3-state Potts model on the diamond lattice, with J₁, J₂, J₃ and J₄

The infinite diamond lattice has sites (0,0,0), (1,1,1), repeated with periods (2,2,0), (2,0,2) and (0,2,2), with metric R² = x² + y² + z². Each site has one of 3 colours s, and H = Σ J δ(sᵢ, sⱼ), counting each pair once, with couplings labelled by symmetry class.

class | R² | example | pairs per site
1 | 3 | (0,0,0) to (1,1,1) | 2
2 | 8 | (0,0,0) to (2,2,0) | 6
3 | 11 | (0,0,0) to (−3,1,1) | 6
4 | 16 | (0,0,0) to (4,0,0) | 3

Bound the ground-state energy per site, E₀, for (J₁, J₂, J₃, J₄) = (−4, −1, 1, 1), (10, 4, 3, 1) and (4, 2, 2, 1).

With spatial averages P = ⟨δ(sᵢ, sⱼ)⟩, the energy per site is E = 2J₁P₁ + 6J₂P₂ + 6J₃P₃ + 3J₄P₄. An inequality that holds in every state of a small cluster can be averaged over all the cluster's symmetry images. That makes it a linear constraint on these moments in any configuration, periodic or not. Below, a, b, c, … are the values on a cluster's sites, in order, and brackets give the classes of their pairs. Each step adds a constraint that the last optimum violates, and minimizes E again. The steps were picked from a wider search, with the final certificate known.

For (−4, −1, 1, 1), E = −8P₁ − 6P₂ + 6P₃ + 3P₄. Term by term, E ≥ −14 at the moments (P₁, P₂, P₃, P₄) = (1, 1, 0, 0).
On the right triangle a (0,0,0), b (−2,2,0), c (1,1,1) [ac in class 1; ab in 2; bc in 3], weights −1, 1, 1 give ⟨Σ N²⟩ = 3 − 2P₁ − 2P₂ + 2P₃ ≥ 1, or L₁ = 1 − P₁ − P₂ + P₃ ≥ 0. Here N is the total weight of the sites of one colour, and 3 integers with a given sum have the least Σ N² when as equal as possible. It was −1 at the last optimum; now linear programming gives E ≥ −8 at (1, 1, 1, 0).
On the triangle a (0,0,0), b (4,0,0), c (1,1,1) [ac in 1; bc in 3; ab in 4], weights 1, 1, −1 give ⟨Σ N²⟩ = 3 − 2P₁ − 2P₃ + 2P₄ ≥ 1, or L₂ = 1 − P₁ − P₃ + P₄ ≥ 0. It was −1, but (1, 0, 0, 0) still reaches −8.
On (0,0,0), (2,2,0), (1,1,1) [ac, bc in 1; ab in 2], weights 1, 1, −1 give ⟨Σ N²⟩ = 3 − 4P₁ + 2P₂ ≥ 1, or L₃ = 1 − 2P₁ + P₂ ≥ 0. It was −1; now E ≥ −15/2 at (3/4, 1/2, 1/4, 0).
The certificate is E + 15/2 = (13/2)L₁ + (1/2)L₂ + (1/2)L₃ + (5/2)P₄, in which no term is negative. From above, a search of periodic cells suggests colour 1 where x + y − z ≡ 0, 1 mod 8; otherwise colour 2 (4-site cell). Per cell 6 of 8, 12 of 24, 6 of 24 and 0 of 12 pairs are alike, which matches the optimum, so E₀ = −15/2.
Relative to the ordering energy (a uniformly random configuration’s energy minus this one’s), −5/3 + 15/2 = 35/6, the gap went 111%, 8.6%, 8.6%, 0, and dropping one constraint reopens it to 111% (L₁), 8.6% (L₂) or 8.6% (L₃). For general couplings the multipliers are (3J₃ − J₁ − 6J₂)/2 on L₁, (−J₁ − 6J₂ − 9J₃)/2 on L₂, (6J₂ + 3J₃ − J₁)/2 on L₃ and (J₁ + 6J₂ + 9J₃ + 6J₄)/2 on P₄. Varying J₂ alone, the proof holds for −7/6 ≤ J₂ ≤ −5/6.

For (10, 4, 3, 1), E = 20P₁ + 24P₂ + 18P₃ + 3P₄. With L₁ to L₃, E ≥ 0 at (0, 0, 0, 0).
On the tetrahedron a (0,0,0), b (2,2,0), c (1,1,1), d (2,0,2) [ac, bc, cd in 1; ab, ad, bd in 2], unit weights give ⟨Σ N²⟩ = 4 + 6P₁ + 6P₂ ≥ 4+1+1, or L₄ = −1 + 3P₁ + 3P₂ ≥ 0. It was −1; now E ≥ 20/3 at (1/3, 0, 0, 0).
On the tetrahedron a (3,1,−1), b (2,−2,0), c (0,0,0), d (1,1,1) [cd in 1; ad, bc in 2; ab, ac, bd in 3], unit weights give ⟨Σ N²⟩ = 4 + 2P₁ + 4P₂ + 6P₃ ≥ 4+1+1, or L₅ = −1 + P₁ + 2P₂ + 3P₃ ≥ 0. It was −2/3; now E ≥ 10 at (0, 1/3, 1/9, 0).
On a (1,−1,−1), b (0,0,0), c (4,0,0), d (1,1,1) [ab, bd in 1; ad in 2; ac, cd in 3; bc in 4], unit weights give ⟨Σ N²⟩ = 4 + 4P₁ + 2P₂ + 4P₃ + 2P₄ ≥ 4+1+1, or L₆ = −1 + 2P₁ + P₂ + 2P₃ + P₄ ≥ 0. It was −4/9; now E ≥ 158/15 at (4/15, 1/15, 1/5, 0).
On the square a (2,−2,0), b (0,0,0), c (4,0,0), d (2,2,0) [ab, ac, bd, cd in 2; ad, bc in 4], unit weights give ⟨Σ N²⟩ = 4 + 8P₂ + 4P₄ ≥ 4+1+1, or L₇ = −1 + 4P₂ + 2P₄ ≥ 0. It was −11/15; now E ≥ 65/6 at (1/6, 1/6, 1/6, 1/6).
On a (2,0,−2), b (1,−1,−1), c (3,1,−1), d (2,−2,0), e (0,0,0), f (4,0,0), g (2,2,0), k (3,−1,1), l (1,1,1), m (2,0,2) [ab, ac, bd, be, cf, cg, dk, el, fk, gl, km, lm in 1; ad, ae, af, ag, bc, bk, bl, ck, cl, de, df, dm, eg, em, fg, fm, gm, kl in 2; ak, al, bf, bg, bm, cd, ce, cm, dl, ek, fl, gk in 3; am, dg, ef in 4], unit weights give ⟨Σ N²⟩ = 10 + 24P₁ + 36P₂ + 24P₃ + 6P₄ ≥ 16+9+9, or L₈ = −4 + 4P₁ + 6P₂ + 4P₃ + P₄ ≥ 0. It was −3/2; now E ≥ 15 at (0, 1/2, 0, 1).
On a (1,−1,−1), b (3,1,−1), c (2,−2,0), d (0,0,0), e (4,0,0), f (2,2,0), g (3,−1,1), k (1,1,1), l (2,0,2), with [ab] for δ(a, b), add these lines, whose means follow the arrows:
  4([cg] + [dk] + [eg] + [fk] + [gl] + [kl]) + 2([ac] + [ad] + [be] + [bf]) → 32P₁
  6[gk] + 3([ag] + [ak] + [bg] + [bk]) + 2([ab] + [cd] + [ce] + [cl] + [df] + [dl] + [ef] + [el] + [fl]) → 36P₂
  4([ck] + [dg] + [ek] + [fg]) + 2([ae] + [af] + [al] + [bc] + [bd] + [bl]) → 28P₃
  2([cf] + [de]) → 4P₄
Over 3⁹ states the least sum is 24, so L₉ = −6 + 8P₁ + 9P₂ + 7P₃ + P₄ ≥ 0. It was −1/2; now E ≥ 16 at (0, 1/3, 1/3, 2/3).
The certificate is E − 16 = L₈ + 2L₉. Take colour 1 where z ≡ 0 mod 3; colour 2 for 1; otherwise colour 3 (6-site cell). Per cell 0 of 12, 12 of 36, 12 of 36 and 12 of 18 pairs are alike, which matches the optimum, so E₀ = 16.
Relative to the ordering energy, 65/3 − 16 = 17/3, the gap went 282%, 165%, 106%, 96%, 91%, 18%, 0, and dropping one constraint reopens it to 12% (L₈) or 18% (L₉). The simpler choice of colour 1 where y ≡ 1 mod 4; colour 2 for 3; otherwise colour 3 (4-site cell) has moments (0, 2/3, 0, 1), so the certificate's nonzero terms are L₈ = 1 and L₉ = 1, and it lies 1 + 2·1 = 3 above the lower bound.

For (4, 2, 2, 1), E = 8P₁ + 12P₂ + 12P₃ + 3P₄. With L₁ to L₉, E ≥ 8 at (1/4, 1/2, 0, 0).
On a (1,−1,−1), b (3,1,−1), c (2,−2,0), d (0,0,0), e (4,0,0), f (2,2,0), g (1,−3,1), k (3,−1,1), l (1,1,1), m (2,0,2), o (0,2,2), p (1,−1,3) [ac, ad, be, bf, cg, ck, dl, ek, fl, km, lm, lo, mp in 1; ab, ag, ak, al, bk, bl, cd, ce, cm, df, dm, do, ef, em, fm, fo, gk, gp, kl, kp, lp, mo in 2; ae, af, am, bc, bd, bm, cl, cp, dg, dk, dp, el, fk, gm, op in 3; ap, cf, de, gl in 4; ao, bo, eg, ep, fp, ko in a further class 5, with R² = 19; bg, bp, co, eo in a further class 6, with R² = 24; fg, go in a further class 7, with R² = 27], weights 1, 1, 1, 1, 1, 1, 1, 1, 1, 1, −1, 1 give ⟨Σ N²⟩ = 12 + 22P₁ + 32P₂ + 26P₃ + 8P₄ ≥ 16+9+9, or L₁₀ = −11 + 11P₁ + 16P₂ + 13P₃ + 4P₄ ≥ 0. It was −1/4; now E ≥ 348/43 at (27/43, 11/43, 0, 0).
On a (3,1,−1), b (2,−2,0), c (0,0,0), d (−1,−1,1), e (2,0,2), add:
  −2[cd] → −2P₁
  [be] − ([bc] + [ce]) → −P₂
  2([bd] + [de]) + [ab] + [ac] + [ae] → 7P₃
Over 3⁵ states the least sum is −1, so L₁₁ = 1 − 2P₁ − P₂ + 7P₃ ≥ 0. It was −22/43; now E ≥ 90/11 at (3/11, 5/11, 0, 2/11).
The certificate is E − 90/11 = (1/11)L₈ + (8/11)L₁₀ + (2/11)L₁₁ + (10/11)P₃. Take colour 1 at (2,−2,0), (0,0,0), (1,1,1), (3,3,1), (7,3,1), (5,5,1), (0,6,2), (1,7,3), (0,4,4), (0,2,6); colour 2 at (4,0,0), (2,2,0), (6,2,0), (0,4,0), (1,5,1), (3,7,1), (0,−2,2), (1,−1,3), (1,1,5), (1,3,7); otherwise colour 3, with periods (2,0,2), (4,6,−6), (−4,6,6) (30-site cell). Per cell 12 of 60, 84 of 180, 18 of 180 and 12 of 90 pairs are alike, and the moments are (1/5, 7/15, 1/10, 2/15), so 90/11 ≤ E₀ ≤ 44/5. The gap, (1/11)·(2/15) + (8/11)·(1/2) + (2/11)·(5/6) + (10/11)·(1/10) = 34/55, comes from L₈ = 2/15, L₁₀ = 1/2, L₁₁ = 5/6 and P₃ = 1/10. The search did not close it.
Relative to the ordering energy, 35/3 − 44/5 = 43/15, the gap went 28%, 25%, 22%, and dropping one constraint widens it to 28% (L₁₀) or 25% (L₁₁). Dropping another loses only 0.53% (L₈) of that energy. The simpler choice of colour 1 where x − z ≡ 0 mod 3; colour 2 for 1; otherwise colour 3 (6-site cell) has moments (1/2, 1/6, 1/6, 1/3), so the certificate's nonzero terms are L₁₀ = 2/3, L₁₁ = 1 and P₃ = 1/6, and it lies (8/11)·(2/3) + (2/11)·1 + (10/11)·(1/6) = 9/11 above the lower bound.

The searches whose results were kept took 3 s.